Ising model on the simple cubic lattice, with J₁, J₂, J₃, J₄ and h

The infinite simple cubic lattice consists of the integer points (x, y, z), with metric R² = x² + y² + z². Each site has a spin σ = ±1, and H = Σ J σᵢσⱼ − Σ h σᵢ, counting each pair once, with couplings labelled by symmetry class.

class | R² | example | pairs per site
1 | 1 | (0,0,0) to (1,0,0) | 3
2 | 2 | (0,0,0) to (1,1,0) | 6
3 | 3 | (0,0,0) to (1,1,1) | 4
4 | 4 | (0,0,0) to (2,0,0) | 3

Bound the ground-state energy per site, E₀, for (J₁, J₂, J₃, J₄, h) = (3, 1, 1, −1, 17), (3, 2, 1, −1, 33), (4, 1, 1, −1, 42) and (10, 8, 2, −3, 40).

With spatial averages M = ⟨σ⟩ and C = ⟨σᵢσⱼ⟩, the energy per site is E = 3J₁C₁ + 6J₂C₂ + 4J₃C₃ + 3J₄C₄ − hM. An inequality that holds in every state of a small cluster can be averaged over all the cluster's symmetry images. That makes it a linear constraint on these moments in any configuration, periodic or not. Below, a, b, c, … are the values on a cluster's sites, in order, and brackets give the classes of their pairs. Each step adds a constraint that the last optimum violates, and minimizes E again. The steps were picked from a wider search, with the final certificate known.

For (3, 1, 1, −1, 17), E = −17M + 9C₁ + 6C₂ + 4C₃ − 3C₄. Term by term, E ≥ −39 at the moments (M, C₁, C₂, C₃, C₄) = (1, −1, −1, −1, 1).
On the pair a (0,0,0), b (1,0,0) [in class 1], L₁ = ⟨(1−a)(1−b)⟩ = 1 − 2M + C₁ ≥ 0. It was −2 at the last optimum; now linear programming gives E ≥ −22 at (0, −1, −1, −1, 1).
On the equilateral triangle a (1,0,0), b (0,1,0), c (0,0,1) [all pairs in class 2], ⟨(a+b+c)²⟩ = 3 + 6C₂ ≥ 1, as the sum is odd, so L₂ = 1 + 3C₂ ≥ 0. It was −2; now E ≥ −18 at (0, −1, −1/3, −1, 1).
On (0,0,0), (1,0,0), (0,1,0) [ab, ac in class 1; bc in 2], (a+b+c)² ≥ 1 gives L₃ = 1 + 2C₁ + C₂ ≥ 0. It was −4/3; now E ≥ −53/3 at (1/3, −1/3, −1/3, −1, 1).
On (0,0,0), (1,1,1) [in class 3], L₄ = ⟨(1−a)(1−b)⟩ = 1 − 2M + C₃ ≥ 0. It was −2/3; now E ≥ −15 at (1/3, −1/3, −1/3, −1/3, 1).
On the square a (0,0,0), b (1,0,0), c (0,1,0), d (1,1,0) [ab, ac, bd, cd in 1; ad, bc in 2], ⟨(a+b+c+d−1)²⟩ = 5 − 8M + 8C₁ + 4C₂ ≥ 1, so L₅ = 1 − 2M + 2C₁ + C₂ ≥ 0. It was −2/3; now E ≥ −12 at (2/3, 1/3, −1/3, 1/3, 1).
On the regular tetrahedron a (0,0,0), b (1,1,0), c (1,0,1), d (0,1,1) [all pairs in class 2], ⟨(a+b+c+d−1)²⟩ = 5 − 8M + 12C₂ ≥ 1, so L₆ = 1 − 2M + 3C₂ ≥ 0. It was −4/3, but (0, −1/3, −1/3, −1, 1) still reaches −12.
On the rectangle a (0,0,0), b (1,1,0), c (0,0,1), d (1,1,1) [ac, bd in 1; ab, cd in 2; ad, bc in 3], ⟨(a+b+c+d−1)²⟩ = 5 − 8M + 4C₁ + 4C₂ + 4C₃ ≥ 1, so L₇ = 1 − 2M + C₁ + C₂ + C₃ ≥ 0. It was −2/3; now E ≥ −23/2 at (1/2, 0, 0, 0, 1).
On a (0,0,0), b (1,0,0), c (0,1,0), d (1,1,0), e (0,0,1), f (1,0,1), g (0,1,1) [ab, ac, ae, bd, bf, cd, cg, ef, eg in 1; ad, af, ag, bc, be, ce, df, dg, fg in 2; bg, cf, de in 3], ⟨(a+b+c+d+e+f+g−2)²⟩ = 11 − 28M + 18C₁ + 18C₂ + 6C₃ ≥ 1, so L₈ = 5 − 14M + 9C₁ + 9C₂ + 3C₃ ≥ 0. It was −2; now E ≥ −43/4 at (1/4, −1/2, 1/2, −1/2, 1).
The certificate is E + 43/4 = (3/8)L₁ + (23/8)L₄ + (21/8)L₅ + (3/8)L₈ + 3(1 − C₄), in which no term is negative. From above, a search of periodic cells suggests σ = −1 only at (0,0,0), (1,1,0), (1,0,1), with periods (2,0,0), (0,2,0), (0,0,2) (8-site cell). Per cell 18 of 24, 12 of 48, 24 of 32 and 0 of 24 pairs are antiparallel, which matches the optimum, so E₀ = −43/4.
Relative to the ordering energy (a uniformly random configuration’s energy minus this one’s), 43/4, the gap went 263%, 105%, 67%, 64%, 40%, 12%, 12%, 7.0%, 0, and dropping one constraint reopens it to 2.3% (L₁), 1.6% (L₄) or 7.0% (L₈). Dropping just L₅ costs nothing. As C₁ = −1/2 − (5/4)L₁ + (3/4)L₄ + (9/4)L₅ − (1/4)L₈, any configuration within ε of E₀ has −1/2 − (10/3)ε ≤ C₁ ≤ −1/2 + (6/7)ε.

For (3, 2, 1, −1, 33), E = −33M + 9C₁ + 12C₂ + 4C₃ − 3C₄. With L₁ to L₈, E ≥ −155/8 at (5/8, 1/4, 1/12, 1/4, 1).
On (0,0,0), (1,1,0) [in class 2], L₉ = ⟨(1−a)(1−b)⟩ = 1 − 2M + C₂ ≥ 0. It was −1/6; now E ≥ −128/7 at (4/7, 1/7, 1/7, 1/7, 1).
On a (0,0,0), b (1,0,0), c (0,1,0), d (1,1,0), e (0,0,1) [ab, ac, ae, bd, cd in 1; ad, bc, be, ce in 2; de in 3], ⟨(a+b+c+d+e−2)²⟩ = 9 − 20M + 10C₁ + 8C₂ + 2C₃ ≥ 1, so L₁₀ = 4 − 10M + 5C₁ + 4C₂ + C₃ ≥ 0. It was −2/7; now E ≥ −89/5 at (3/5, 1/5, 1/5, 1/5, 1).
On the sites of L₈, ⟨(a+b+c+d+e+f+g−4)²⟩ = 23 − 56M + 18C₁ + 18C₂ + 6C₃ ≥ 1, so L₁₁ = 11 − 28M + 9C₁ + 9C₂ + 3C₃ ≥ 0. It was −8/5; now E ≥ −33/2 at (1/2, 1/3, 0, 0, 1).
The certificate is E + 33/2 = L₄ + (3/4)L₆ + (3/4)L₉ + L₁₁ + 3(1 − C₄). Take σ = −1 only at (0,0,0), with periods (1,0,0), (0,2,0), (0,0,2) (4-site cell). Per cell 4 of 12, 12 of 24, 8 of 16 and 0 of 12 pairs are antiparallel, which matches the optimum, so E₀ = −33/2.
Relative to the ordering energy, 33/2, the gap went 17%, 11%, 7.9%, 0, and dropping one constraint reopens it to 4.2% (L₄), 1.3% (L₆), 2.3% (L₉) or 7.9% (L₁₁). For general couplings the multipliers are 4J₃ − J₁ on L₄, (4J₁ + 36J₂ + 24J₃ − 3h)/12 on L₆, (3h − 16J₁ − 12J₂ − 24J₃)/4 on L₉, J₁/3 on L₁₁ and −3J₄ on (1 − C₄). Varying h alone, the proof holds for 32 ≤ h ≤ 36.

For (4, 1, 1, −1, 42), E = −42M + 12C₁ + 6C₂ + 4C₃ − 3C₄. With L₁ to L₁₁, E ≥ −165/7 at (5/7, 3/7, 3/7, 3/7, 1).
On the cube a (0,0,0), b (1,0,0), c (0,1,0), d (1,1,0), e (0,0,1), f (1,0,1), g (0,1,1), k (1,1,1) [ab, ac, ae, bd, bf, cd, cg, dk, ef, eg, fk, gk in 1; ad, af, ag, bc, be, bk, ce, ck, df, dg, ek, fg in 2; ak, bg, cf, de in 3], ⟨(a+b+c+d+e+f+g+k−5)²⟩ = 33 − 80M + 24C₁ + 24C₂ + 8C₃ ≥ 1, so L₁₂ = 4 − 10M + 3C₁ + 3C₂ + C₃ ≥ 0. It was −1/7; now E ≥ −47/2 at (3/4, 1/2, 1/2, 1/2, 1).
The certificate is E + 47/2 = (21/2)L₁ + (7/2)L₄ + (9/2)L₉ + (1/2)L₁₂ + 3(1 − C₄). Take σ = −1 only at (0,0,0), with periods (2,0,0), (0,2,0), (0,0,2) (8-site cell). Per cell 6 of 24, 12 of 48, 8 of 32 and 0 of 24 pairs are antiparallel, which matches the optimum, so E₀ = −47/2.
Relative to the ordering energy, 47/2, the gap went 0.30%, 0, and dropping one constraint reopens it to 15% (L₁), 15% (L₄), 6.4% (L₉) or 0.30% (L₁₂). The simpler choice of σ = +1 everywhere has moments (1, 1, 1, 1, 1), so the certificate's nonzero term is L₁₂ = 1, and it lies (1/2)·1 = 1/2 above the lower bound.

For (10, 8, 2, −3, 40), E = −40M + 30C₁ + 48C₂ + 8C₃ − 9C₄. With L₁ to L₁₂, E ≥ −97/3 at (0, −1/3, −1/3, 1/3, 1).
On the sites of L₁₂, ⟨(a+b+c+d+e+f+g+k−1)²⟩ = 9 − 16M + 24C₁ + 24C₂ + 8C₃ ≥ 1, so L₁₃ = 1 − 2M + 3C₁ + 3C₂ + C₃ ≥ 0. It was −2/3; now E ≥ −28 at (1/4, −1/6, −1/6, 1/2, 1).
The certificate is E + 28 = 3L₅ + 7L₆ + (1/2)L₈ + (13/2)L₁₃ + 9(1 − C₄). Take σ = −1 only at (0,0,0), (1,1,0), (0,0,1), with periods (2,0,0), (0,2,0), (0,0,2) (8-site cell). Per cell 14 of 24, 28 of 48, 8 of 32 and 0 of 24 pairs are antiparallel, which matches the optimum, so E₀ = −28.
Relative to the ordering energy, 28, the gap went 15%, 0, and dropping one constraint reopens it to 3.6% (L₅), 13% (L₆), 1.2% (L₈) or 15% (L₁₃). The simpler choice of σ = −1 only where y + z ≡ 0 mod 2 (2-site cell) has moments (0, −1/3, −1/3, 1, 1), so the certificate's nonzero term is L₈ = 2, and it lies (1/2)·2 = 1 above the lower bound.

The searches whose results were kept took 1 s.